Two strictly correlated electrons in a row of two model atoms

On a continuous line, the density ρ is a sum of normalized peaks, with weights 1 for exp(−2|x|) and 1 for exp(−1.5|x − 6|). Pairs at distance d repel with w = 1/d. V is the least mean repulsion of any plan, a joint distribution of the two positions with density ρ.

Bounds on the repulsion are rounded outwards (lower ones down, upper ones up). Gaps come from the printed numbers.

Let N(x) be the mean number to the left of x. For falling, convex w, Seidl's plan is optimal (Colombo, De Pascale and Di Marino): draw t uniformly from (0, 1), and put the electrons where N(x) = t and t + 1. It keeps the count in every interval as steady as whole numbers allow. Here the electrons' territories meet at x = 2.57.

To bound its energy, cut t into K equal slices. Since w is convex, a pair's mean repulsion in a slice is at least w at its mean distance (Jensen), and at most the chord of w there, drawn across all distances that the positions' ranges allow (w at the least, if they are unbounded). For K = 5, with the chords from unrounded positions:
t | ranges of the positions | mean positions | repulsion ≥ | ≤
0 to 0.2 | −∞ to −0.46, 2.57 to 5.39 | −0.96, 4.74 | 0.175 | 0.331
0.2 to 0.4 | −0.46 to −0.11, 5.39 to 5.85 | −0.265, 5.647 | 0.169 | 0.170
0.4 to 0.6 | −0.11 to 0.11, 5.85 to 6.15 | 0.00, 6.00 | 0.166 | 0.167
0.6 to 0.8 | 0.11 to 0.46, 6.15 to 6.61 | 0.26, 6.35 | 0.164 | 0.165
0.8 to 1 | 0.46 to 2.57, 6.61 to ∞ | 0.94, 7.28 | 0.157 | 0.248

Averaging over the slices, with the last upper bound standing for V in gap/V:
K | V ≥ | V ≤ | gap/V | time
1 | 0.166 | no bound | – | <0.01 s
2 | 0.166 | 0.341 | 105% | <0.01 s
5 | 0.1662 | 0.2162 | 30% | 0.01 s
20 | 0.1667 | 0.1738 | 4.3% | 0.04 s
100 | 0.16673 | 0.16740 | 0.40% | 0.2 s
500 | 0.166738 | 0.166808 | 0.042% | 0.8 s

The dual certificate is the Kantorovich potential u, whose slope at x is the leftward force from the other electron when one is at x. With u(−∞) = 0, uncertified and from unrounded positions:
x | ρ | N(x) | the other | u′ | u
−1 | 0.14 | 0.068 | 4.7 | 0.031 | 0.246
0 | 1.0 | 0.500 | 6.0 | 0.028 | 0.275
1 | 0.14 | 0.933 | 7.3 | 0.025 | 0.301
2 | 0.020 | 0.992 | 8.8 | 0.022 | 0.325
3 | 0.011 | 1.004 | −2.4 | −0.035 | 0.322
4 | 0.038 | 1.025 | −1.5 | −0.033 | 0.288
5 | 0.17 | 1.112 | −0.8 | −0.030 | 0.256
6 | 0.75 | 1.500 | 0.0 | −0.028 | 0.227
7 | 0.17 | 1.888 | 0.7 | −0.026 | 0.201
8 | 0.037 | 1.975 | 1.5 | −0.024 | 0.176

Moving the peaks, with their shapes fixed (K = 200):
centres | V ≥ | V ≤
0, 3 | 0.32632 | 0.32667
0, 4.5 | 0.22166 | 0.22193
0, 9 | 0.11118 | 0.11149
0, 12 | 0.08336 | 0.08371